Necessary and sufficient conditions for the well (1 + r²)/(1 + r)⁶ to bind

In the continuum in three dimensions, H = −∇² − g v(r) (ħ = 1, mass ½), with v(r) = (1 + r²)/(1 + r)⁶. For angular momenta ℓ = 0, 1, 2, 3, 4, 7 and 12, bound the coupling at which the first bound state appears.

Bounds and their coefficients are rounded outwards (lower bounds down, sufficient couplings up). The table of lower bounds and the errors come from the printed numbers.

With t = ln r and λ = ℓ + ½, a sector binds exactly when some w(t), which stands for √r times the radial function, has ∫(w′² + λ²w²) dt < g∫q w² dt, where q = r²v. Hölder's inequality and the sharp Sobolev inequality on the line then require g^p I(p) ≥ C(2λ)^(2p−1), with I(p) = ∫q^p dt and C = p^p Γ(p)²/((p − 1)^(p−1) Γ(2p)) (Glaser–Martin–Grosse–Thirring). p = 1 is Bargmann's condition. Below, y = 1 + r.

I(1) = ∫₁^∞ [1/y³ − 3/y⁴ + 4/y⁵ − 2/y⁶] dy = 1/2 − 1 + 1 − 2/5 = 1/10 = 0.1, so g ≥ 20λ
I(5/4) = ∫ r^(3/2) (1 + r²)^(5/4)/(1 + r)^(15/2) dr ≈ 0.0376794, so g ≥ 35.520λ^(6/5)
I(3/2) = ∫ r²(1 + r²)^(3/2)/(1 + r)⁹ dr ≈ 0.0145075, so g ≥ 42.932λ^(4/3)
I(2) = ∫₁^∞ [1/y⁵ − 7/y⁶ + 23/y⁷ − 45/y⁸ + 56/y⁹ − 44/y¹⁰ + 20/y¹¹ − 4/y¹²] dy = 1/4 − 7/5 + 23/6 − 45/7 + 7 − 44/9 + 2 − 4/11 = 31/13860 ≈ 0.00223665, so g ≥ 48.831λ^(3/2)
I(3) = ∫₁^∞ [1/y⁷ − 11/y⁸ + 58/y⁹ − 192/y¹⁰ + 441/y¹¹ − 735/y¹² + 904/y¹³ − 818/y¹⁴ + 532/y¹⁵ − 236/y¹⁶ + 64/y¹⁷ − 8/y¹⁸] dy = 1/6 − 11/7 + 29/4 − 64/3 + 441/10 − 735/11 + 226/3 − 818/13 + 38 − 236/15 + 4 − 8/17 = 59/1021020 ≈ 0.0000577854, so g ≥ 49.946λ^(5/3)
I(4) = 1409/892371480 ≈ 1.57894×10⁻⁶, so g ≥ 48.405λ^(7/4)
I(6) ≈ 1.27590×10⁻⁹, so g ≥ 45.303λ^(11/6)
p → ∞ is Hardy's bound. q peaks at r ≈ 1.00, where dq/dr = −2r(r − 1)(1 − r + r²)/(1 + r)⁷ vanishes, and q ≤ 0.03125 gives g ≥ 32λ².

The resulting lower bounds on g are:
ℓ | p = 1 | 5/4 | 3/2 | 2 | 3 | 4 | 6 | ∞
0 | 10.0 | 15.4 | 17.03 | 17.26 | 15.7 | 14.3 | 12.7 | 8.00
1 | 30.0 | 57.7 | 73.7 | 89.7 | 98.17 | 98.41 | 95.2 | 72.0
2 | 50.0 | 106 | 145 | 193 | 230 | 240.5 | 243.04 | 200
3 | 70.0 | 159 | 228 | 319 | 402 | 433 | 450.3 | 392
4 | 90.0 | 215 | 318 | 466 | 612 | 672 | 713 | 648
7 | 150 | 398 | 630 | 1002 | 1435 | 1645 | 1821 | 1800
12 | 250 | 735 | 1245 | 2158 | 3362 | 4022 | 4646 | 5000

As v never rises, the s wave also needs √g ∫√v dr ≥ π/2 (Calogero–Cohn), and ∫√v dr ≈ 0.811613 gives g ≥ 3.7. Martin's s-wave condition is g² ∫v dr ∫r²v dr ≥ 1. Here ∫v dr = 1/3 − 1/2 + 2/5 = 7/30 ≈ 0.233333 and ∫r²v dr = 1 − 2 + 7/3 − 3/2 + 2/5 = 7/30 ≈ 0.233333, so g ≥ 4.2.

Any trial w gives a sufficient coupling, the left side's integral over the right's. Calogero's has a kink at r = R, and the Sobolev optimizers are smooth.
ℓ = 0: √min(r/R, R/r) with R = 1 gives 1/0.045833, or 21.9. sech(ln(r)/2) gives (4/3)/0.076190476, or 17.501.
ℓ = 1: min(r/R, R/r)^(3/2) with R = 1 gives 3/0.019734, or 152.1. sech³(ln(r)/2) gives (192/35)/0.055411255, or 99.01.
ℓ = 2: min(r/R, R/r)^(5/2) with R = 1 gives 5/0.012250, or 409. sech⁵(ln(r)/2) gives (2560/231)/0.0454656, or 243.76.
ℓ = 3: min(r/R, R/r)^(7/2) with R = 1 gives 7/0.0088368, or 793. sech⁵(7 ln(r)/10) gives (512/33)/0.0342417, or 453.2.
ℓ = 4: min(r/R, R/r)^(9/2) with R = 1 gives 9/0.0069013, or 1305. sech⁸(9 ln(r)/16) gives (294912/12155)/0.0335029, or 724.195.
ℓ = 7: min(r/R, R/r)^(15/2) with R = 1.1 gives 15/0.0041479, or 3617. sech⁸(15 ln(r)/16) gives (98304/2431)/0.0208115, or 1944.
ℓ = 12: min(r/R, R/r)^(25/2) with R = 1.1 gives 25/0.0024923, or 10031. sech⁸(25 ln(r)/16) gives (163840/2431)/0.0126431, or 5331.

A validated node count gives the true thresholds, and relative errors are measured from the middle of its interval. The table has them for the better upper bound and for the best finite p above. Its last columns share out the latter's loss, unless that is negligible, between the two inequalities, in the true state (uncertified).
ℓ | between | upper bound's error | p | its error | Hölder's share | Sobolev's
0 | 17.4170 and 17.4171 | 0.48% | 2 | 0.90% | 68% | 32%
1 | 98.746 and 98.747 | 0.27% | 4 | 0.34% | 60% | 40%
2 | 243.426 and 243.427 | 0.14% | 6 | 0.16% | 58% | 42%
3 | 451.85 and 451.86 | 0.30% | 6 | 0.34% | 51% | 49%
4 | 724.1548 and 724.1549 | 0.0055% | 6 | 1.5% | 50% | 50%
7 | 1924.6 and 1924.7 | 1.0% | 6 | 5.4% | 50% | 50%
12 | 5205.1 and 5205.2 | 2.4% | 6 | 11% | 51% | 49%